Exactly solvable pieces for the spin-1/2 Heisenberg model on a six-coordinated trigonal net, J = (3/4, 1/2, 1)

Spins 1/2 sit on an infinite six-coordinated trigonal net. Its 3D cell has six sites (A1 to A6), and A2(0,−1,0) is A2 shifted by (0,−1,0) cells. Each cell's 18 bonds form three symmetry classes:
class 1, J₁ = 3/4: A1–A2, A1–A2(0,−1,0), A3–A4, A3–A4(−1,0,0), A5–A6, A5–A6(0,0,−1) (making chains)
class 2, J₂ = 1/2: A1–A4(−1,−1,1), A1–A5, A2–A3, A2–A6(−1,0,0), A3–A6(0,1,−1), A4–A5 (making chains)
class 3, J₃ = 1: A1–A6(0,−1,0), A1–A6(−1,0,−1), A2–A4(0,0,1), A2–A4(−1,−1,0), A3–A5(0,0,−1), A3–A5(−1,1,0) (making chains)
H = Σ J Sᵢ·Sⱼ counts each bond once, with ħ = 1. Bound the ground-state energy per site, e.

Decimal bounds are rounded outwards (lower ones down, upper ones up). Gaps and percentages come from the printed numbers.

Let cₖ be the mean of ⟨S·S⟩ over class k. The classes have 1, 1 and 1 bonds per site, so e = (3/4)c₁ + (1/2)c₂ + c₃. An operator inequality on a small piece, averaged over its symmetry copies, constrains c₁, c₂ and c₃ in any state. Minimizing e under such constraints gives a lower bound. A piece's sites are numbered as listed, and a sum of spins shares its letter with its quantum number.

Single bonds allow −3/4 ≤ c₁, c₂, c₃ ≤ 1/4, so e ≥ −27/16, with the optimum c = (−3/4, −3/4, −3/4).

Stars.
(a) On the four-arm star {A1, A2, A2(0,−1,0), A6(0,−1,0), A6(−1,0,−1)}, K = S₂+S₃+S₄+S₅ and T = S₁+K give S₁·K = (1/2)T(T+1) − (1/2)K(K+1) − 3/8, with minimum −3/2 at (K, T) = (2, 3/2) (next −1 at (1, 1/2), then 0 at (0, 1/2)). Its bonds 1–2, 1–3 (class 1) and 1–4, 1–5 (class 3) give 2c₁ + 2c₃ ≥ −3/2, which the last optimum's −3 violates.
(b) The four-arm star {A1, A5, A6(0,−1,0), A6(−1,0,−1), A4(−1,−1,1)} has the levels of (a). Its bonds 1–2, 1–5 (class 2) and 1–3, 1–4 (class 3) give 2c₂ + 2c₃ ≥ −3/2, which the last optimum's −3 violates.
(c) On the six-arm star {A1, A2, A5, A2(0,−1,0), A6(0,−1,0), A6(−1,0,−1), A4(−1,−1,1)}, K = S₂+…+S₇ and T = S₁+K give S₁·K = (1/2)T(T+1) − (1/2)K(K+1) − 3/8, with minimum −2 at (K, T) = (3, 5/2) (next −3/2 at (2, 3/2), then −1 at (1, 1/2)). Its bonds 1–2, 1–4 (class 1), 1–3, 1–7 (class 2) and 1–5, 1–6 (class 3) give 2c₁ + 2c₂ + 2c₃ ≥ −2, which the last optimum's −9/2 violates.
By (a), (b) and (c), e = (1/4)(2c₁ + 2c₃) + (1/8)(2c₂ + 2c₃) + (1/8)(2c₁ + 2c₂ + 2c₃) ≥ −3/8 − 3/16 − 1/4 = −13/16, now at c = (−1/4, −1/4, −1/2).

Trial states give upper bounds.
Point the spins in a plane, with A1 at 0°, A2 at 85°, A3 at 350°, A4 at 265°, A5 at 155°, A6 at 355°, and turn them by 160°, 200° and 0° per cell along the three axes. Then c₁ = (1/12)cos 85° + (1/12)cos 115° + (1/12)cos 160°, c₂ = (1/12)cos 95° + (1/12)cos 110° + (1/12)cos 155° and c₃ = (1/12)cos 155° + (1/12)cos 165° + (1/12)cos 180°, so e ≤ −0.3746.
Put A4 and A5 down and A1, A2, A3 and A6 up, reversing with each step along the first or second axis. Then 4 of 6, 4 of 6 and 6 of 6 bonds are antiparallel, so c = (−1/12, −1/12, −1/4) and e ≤ −17/48 < −0.3541.
On each antiparallel bond, with i up and j down, now apply exp(−2iθ SˣᵢSʸⱼ), and write s = sin θ, u = cos θ. These gates commute, and a partner of spin S shortens a site's mean spin by u^(2S). Summing 2S over a site's partners gives m = 5 (A1, A5), 4 (A2, A3, A4) and 6 (A6). With g = uᵐ⁻¹, a gated bond's ⟨S·S⟩ is multiplied by gᵢgⱼ + s(gᵢ + gⱼ), and any other's by u^(2S) for each partner that its ends don't share:
  c₁ = −(1/24)u⁶ − (1/24)u⁷ + (1/24)u⁸ − (1/24)u⁹ − (1/8)su³ − (1/8)su⁴ − (1/12)su⁵
  c₂ = −(1/24)u⁷ − (1/12)u⁸ + (1/24)u⁹ − (1/8)su³ − (1/8)su⁴ − (1/12)su⁵
  c₃ = −(1/12)u⁶ − (1/12)u⁷ − (1/12)u⁹ − (1/4)su³ − (1/6)su⁴ − (1/12)su⁵
At s = 0.27, c ≈ (−0.14179, −0.14165, −0.30717) and e ≤ −0.4843.
Or isolate the bonds {A1, A6(0,−1,0)}, {A2, A4(0,0,1)} and {A3, A5(0,0,−1)}, repeated in every cell. Rotation-averaged ground states make all other bonds vanish. So e ≤ (−3 × 3/4)/6 = −3/8 = −0.375.

Each row keeps the pieces above it, except in the last column. Gaps run from the exact fractions above to the −0.4843 of the gated state, relative to its magnitude.
pieces added | inequalities kept for these pieces (the strongest for each left side) | e ≥ | gap | e ≥ from these and single bonds
single bonds | 6 | −1.6875 | 248% | −1.6875
stars | 16 | −0.8125 | 68% | −0.8125
Of the inequalities kept in all rows together, 13 aren't printed above, as no bound in the table needs them.

So −0.8125 ≤ e ≤ −0.4843. The gated state leaves slack 0.6021 in (a), 0.6024 in (b) and 0.8188 in (c). Multiplied by 1/4, 1/8 and 1/8, that is 46%, 23% and 31% of the gap of 0.3282.

Varying J₂ alone also uses:
  c₁ + 2c₃ ≥ −5/4, from equal weights on the three-arm star {A1, A2, A6(0,−1,0), A6(−1,0,−1)}
  2c₂ + c₃ ≥ −5/4, from equal weights on the three-arm star {A1, A5, A6(0,−1,0), A4(−1,−1,1)}
  2c₁ + 2c₂ ≥ −3/2, from equal weights on the four-arm star {A1, A2, A5, A2(0,−1,0), A4(−1,−1,1)}
The bound is then a broken line:
J₂ | optimal c | e ≥
0 to 1 | (−1/4, −1/4, −1/2) | −11/16 − (1/4)J₂
1 to 2 | (−1/4, −1/2, −1/4) | −7/16 − (1/2)J₂